Ground-space overlaps and the gap of a qutrit chain with a matrix-product ground state

On an infinite chain with the states |0⟩, |1⟩, |2⟩, Ω has amplitudes ⋯A(s₁)A(s₂)⋯, where
A(0) = [[1,−1], [1,1]]
A(1) = [[1,0], [1,−1]]
A(2) = [[1,−1], [−1,0]]
In H = Σhᵢ, each h projects 2 adjacent sites on the kernel of their density matrix in Ω. Bound the bulk gap Δ.

All bounds are rounded outwards (lower ones down, upper ones up). Percentages come from the printed bounds.

The entries of A(s₁)A(s₂) give the 2-site states that occur in Ω:
(1,1): 2|02⟩ + |10⟩ + |11⟩ + |12⟩ + 2|22⟩
(1,2): −2|00⟩ + |01⟩ − |02⟩ − |10⟩ − |12⟩ − 2|20⟩ + |21⟩ − |22⟩
(2,1): 2|00⟩ + 2|01⟩ + 2|12⟩ − |20⟩ − |21⟩ − |22⟩
(2,2): −|01⟩ − |02⟩ − 2|10⟩ + |11⟩ − |12⟩ + |20⟩ + |22⟩
They span 4 of 9 dimensions. Products of length 2 span all 2×2 matrices and 3 sites have exactly 4 zero-energy states. So on any longer stretch those differ only by their end indices, and Ω is the infinite chain's only one.

Lower bounds. Let εₘ be the least nonzero level of m consecutive terms with open ends. Terms more than 1 apart commute, so their products are ≥ 0, and ‖h‖ ≤ 1. Squaring the block and adding its translates, as Knabe did, then gives Δ ≥ (mεₘ − 1)/(m − 1). Gosset and Mozgunov's weights j(m + 1 − j) on the terms give (35/32)(ε₅ − 1/7) at m = 5. A semidefinite program also finds a γ for which H² − γH splits into positive m-term pieces and positive distant products, so Δ ≥ γ.
m | largest matrix | εₘ ≥ | Knabe | Gosset–Mozgunov | unknowns in the program | γ | seconds
2 | 27 | 0.2953 | none | none | 15 | fails (≈ −0.057) | <0.01
3 | 81 | 0.3243 | none | 0.0337 | 276 | 0.236 | 0.07
4 | 243 | 0.3289 | 0.1052 | 0.153 | 3003 | 0.2617 | 6
5 | 729 | 0.3150 | 0.143 | 0.188 | – | not run | 0.3

The transfer map E(X) = ΣA(s)XA(s)ᵀ is [[3,−2,−2,2], [1,0,0,−1], [1,0,0,−1], [3,0,0,2]] on X₁₁,X₁₂,X₂₁,X₂₂. From x(x − 5)(x² + 4) = 0 its top eigenvalue is λ = 5, with left eigenvector L = [[15,−6], [−6,14]] and right R = diag(1, 1). The next in modulus is 2.00e^(±0.50πi), so the correlation length is 1.09.

Inner products of n-site ground states are entries of Eⁿ:
E²: [[11,−6,−6,14], [0,−2,−2,0], [0,−2,−2,0], [15,−6,−6,10]]
E³: [[63,−22,−22,62], [−4,0,0,4], [−4,0,0,4], [63,−30,−30,62]]
E⁴: [[331,−126,−126,294], [0,8,8,0], [0,8,8,0], [315,−126,−126,310]]
E⁵: [[1623,−662,−662,1502], [16,0,0,−16], [16,0,0,−16], [1623,−630,−630,1502]]
They fix δ = ‖G_XY G_YZ − G_XYZ‖, where G projects on the zero-energy states of adjacent stretches X, Y, Z. Following Fannes, Nachtergaele and Werner, cover the chain by blocks XY of m terms, s = |X| = |Z| sites apart. Each is at least εₘ(1 − G), and those projectors add up to an operator with gap at least 1 − 2δ. Averaging over the s placements gives Δ ≥ (s/m)εₘ(1 − 2δ):
2+1+2 sites: δ ≤ 0.489, Δ ≥ (2/2)·0.2953·0.022 ≥ 0.00649
2+2+2 sites: δ ≤ 0.182, Δ ≥ (2/3)·0.3243·0.636 ≥ 0.137
3+2+3 sites: δ ≤ 0.178, Δ ≥ (3/4)·0.3289·0.644 ≥ 0.158
3+3+3 sites: δ ≤ 0.0728, Δ ≥ (3/5)·0.3150·0.8544 ≥ 0.161
Nachtergaele's martingale method instead sorts an excitation by the leftmost site Z at which it leaves the ground space. If YZ has n sites and m terms, X is infinite and δ√n < 1, then Δ ≥ εₘ(1 − δ√n)²/m:
∞+2+1 sites: δ ≤ 0.183, δ√3 ≤ 0.317, Δ ≥ 0.2953·0.683²/2 ≥ 0.0688
∞+3+1 sites: δ ≤ 0.077, δ√4 ≤ 0.154, Δ ≥ 0.3243·0.846²/3 ≥ 0.0773
∞+4+1 sites: δ ≤ 0.0281, δ√5 ≤ 0.063, Δ ≥ 0.3289·0.937²/4 ≥ 0.0721
∞+5+1 sites: δ ≤ 0.0124, δ√6 ≤ 0.031, Δ ≥ 0.3150·0.969²/5 ≥ 0.0591

One site has density matrix [[58,−3,22], [−3,31,−5], [22,−5,56]]/145. A single mode Σₓe^(ikx)(Oₓ − ⟨O⟩)Ω is orthogonal to Ω, so Δ is at most its energy f/S, where f and S are the Fourier sums over all x of ⟨O₀†HOₓ⟩ and of the connected Cₓ = ⟨O₀†Oₓ⟩. Cₓ and S come from unrounded values:
O | ⟨O⟩ | C₀, C₁, C₂ | f | k | S | Δ ≤
|0⟩⟨0| | 2/5 | 6/25, 0, 0 | 171/493 − 0.0474 cos k | 0 | 6/25 | 1.25
|0⟩⟨1| | −3/145 | 0.213, 0.00923, −141/4205 | 0.204 + 0.0237 cos k | π/2 | 0.293 | 0.697
|0⟩⟨2| | 22/145 | 0.363, 0.00732, −0.0396 | 409/1190 + 0.006213 cos k | π/2 | 0.4574 | 0.752
|1⟩⟨0| | −3/145 | 0.400, 0.00923, −141/4205 | 0.514 + (24/1015) cos k | π/2 | 0.479 | 1.08
|1⟩⟨1| | 31/145 | 0.168, −24/4205, −4/21025 | 0.243 + 0.0127 cos k | π | 0.178 | 1.30
|1⟩⟨2| | −1/29 | 0.385, −0.0439, 62/21025 | 263/595 − 0.0581 cos k | π | 0.482 | 1.04
|2⟩⟨0| | 22/145 | 0.377, 0.00732, −0.0396 | 0.4329 + 0.03149 cos k | π/2 | 0.4712 | 0.919
|2⟩⟨1| | −1/29 | 894/4205, −0.0439, 62/21025 | 0.247 − 0.0573 cos k | π | 0.310 | 0.982
|2⟩⟨2| | 56/145 | 0.237, 179/4205, 34/4205 | 0.297 + 0.0738 cos k | 0 | 0.324 | 1.15
Optimizing a plane wave of one tensor that replaces the A's on 1, 2, 3, 4, 5 sites (8, 24, 72, 216, 648 parameters, 2 s) gives Δ ≤ 0.281, 0.2692, 0.2681, 0.2680, 0.2680 at k = π/2.

So 0.2617 ≤ Δ ≤ 0.2680, a width of 2.4% of the upper bound. Overlapping blocks reach 60% of the upper bound, and the martingale method 29%.